Closed-walk bounds for the Γ-matrix Kitaev model on a 3/8-depleted simple cubic lattice, K = (1, 1, 1, 1)

Spins 3/2, each with five anticommuting Hermitian matrices Γ that square to 1, sit on an infinite simple cubic lattice with 3/8 of its sites removed. Its 3D cell has five sites (A1, A2, B1, B2, C), and B1(1,0,0) is B1 shifted by (1,0,0) cells. Each cell's ten bonds form four symmetry classes:
class 1, K₁ = 1: A1–B1, A1–B1(1,0,0), A2–B2, A2–B2(−1,0,0) (making chains)
class 2, K₂ = 1: B1–B2(0,0,1), B1–B2(−1,0,1) (making chains)
class 3, K₃ = 1: A1–A2, A1–A2(1,0,0) (making chains)
class 4, K₄ = 1: A1–C, A2–C(0,1,0) (making three-site paths)
A site uses a different Γ for each of its bonds in H = Σ K ΓᵢΓⱼ. Bound the ground-state energy per site, e, without assuming a flux sector.

Bounds are rounded outwards (lower ones down, upper ones up), and any percentage after “over” down. Gaps come from the printed bounds.

Kitaev's mapping turns H into free Majorana fermions with conserved bond signs uᵢⱼ = −uⱼᵢ = ±1. For the best signs, e = −⟨|ε|⟩/2, averaged over the eigenvalues ε of Mᵢⱼ = iKuᵢⱼ. Row sums show |ε| ≤ 5. The moments μₙ = ⟨εⁿ⟩ count closed walks, and odd loops cancel against their reverses. Let w₁, w₂, w₃, w₄, w₅ be the mean product of iu around these loops, from −1 (π flux) to 1:
w₁: A1–A2–B2–A2(1,0,0), two squares a cell
w₂: A1–B1–B2(0,0,1)–B1(1,0,0), two squares a cell
w₃: A1–A2–B2(−1,0,0)–B1(0,0,−1)–B2–A2(1,0,0), four hexagons a cell
w₄: A1–A2–B2–A2(1,0,0)–A1(1,0,0)–B1(1,0,0), two hexagons a cell
w₅: A1–B1–B2(−1,0,1)–A2(0,0,1)–B2(0,0,1)–B1(1,0,0), two hexagons a cell
With ΣK² = 5 at A1, 4 at B1 and 2 at C,
  μ₂ = 4
  μ₄ = 152/5 + (16/5)w₁ + (16/5)w₂
  μ₆ = 1388/5 + 72w₁ + (312/5)w₂ + (48/5)w₃ + (24/5)w₄ + (24/5)w₅
  μ₈ = 13872/5 + 1184w₁ + 960w₂ + (1408/5)w₃ + (736/5)w₄ + (672/5)w₅ + (768/5)v
where −1 ≤ v ≤ 1 averages the 40 further loops a cell that 8 steps can trace.

Cauchy–Schwarz gives e ≥ −√μ₂/2 ≥ −1.0000. An even polynomial that touches t = |ε| from above at 3/2 and 3 uses more:
  8019 + 6075t² − 432t⁴ + 16t⁶ − 13122t = (2t − 3)²(t − 3)²(99 + 36t + 4t²) ≥ 0.
Averaging gives 13122⟨|ε|⟩ ≤ 118139/5 − (1152/5)w₁ − 384w₂ + (768/5)w₃ + (384/5)w₄ + (384/5)w₅, which is at most 122747/5, at w₁ = −1, w₂ = −1, w₃ = 1, w₄ = 1 and w₅ = 1. So e ≥ −122747/131220 > −0.9355.

For a trial sector, take u = 1 along each bond as listed, but −1 on A1–B1, A2–B2(−1,0,0), A2–C(0,1,0), A1(0,0,1)–B1(0,0,1) and A2(0,0,1)–B2(−1,0,1), repeated by (2,0,0), (1,1,1) and (0,1,0). Then w₁ = −1, w₂ = −1, w₃ = 1, w₄ = 1 and w₅ = 1, and this sector has μ₄ = 24 and μ₆ = 812/5. Hölder's inequality gives e ≤ −√(μ₂³/μ₄)/2 ≤ −0.8164, and polynomials under |ε| of degree 8 and 32 give −0.8657 and −0.8962. An uncertified band sum is −0.8989.

Any even polynomial above |ε| on [0, 5] bounds e from below once every loop is given its worst flux. A linear program picks one of each degree, and Sturm's theorem checks it. An entry keeps the bound of an earlier polynomial, of the same or a lower degree, where that is higher. The last two columns describe the uncertified optimum, and like the gap they use the loop relations.
degree | loop types | e ≥ | with loop relations | relative gap to −0.8962 | touches at t | w₁, w₂, w₃, w₄
2 | 0 | −1.0000 | −1.0000 | 12% | 2.0 | –
4 | 2 | −0.9788 | −0.9788 | 9.2% | 1.9, 5.0 | −1, −1
6 | 5 | −0.9297 | −0.9283 | 3.6% | 1.2, 2.7 | −0.92, −0.92, 1, 1
8 | 22 | −0.9297 | −0.9246 | 3.2% | 1.1, 2.6, 5.0 | −1, −1, 1, 1
10 | 74 | −0.9296 | −0.9133 | 1.9% | 0.8, 2.4, 3.2 | −0.95, −0.95, 1, 1
Loops of types 1 and 2 merge into one of type 3, whose sign is their product. That relation requires w₁ − w₂ + w₃ ≤ 1. Without the relations, the optimum at degree 6 has w₁ = −0.67, w₂ = −1 and w₃ = 1, which makes the left side 1.33.

The best lower bound is the table's entry for degree 10 with loop relations, from a separate polynomial that isn't printed. So −0.9133 ≤ e ≤ −0.8962. At degree 10 with the loop relations, w₁ ≥ 0.25 would force e ≥ −0.8961, so over 37% of those squares have π flux; and w₂ ≥ −0.24 would force e ≥ −0.8960, so over 62% of those squares have π flux; and w₃ ≤ −0.25 would force e ≥ −0.8960, so over 37% of those hexagons have zero flux. The 0.0171 between the bounds is too wide for this energy argument to fix the sign of w₁ or w₃. Only w₁, w₂ and w₃ were tested in this way.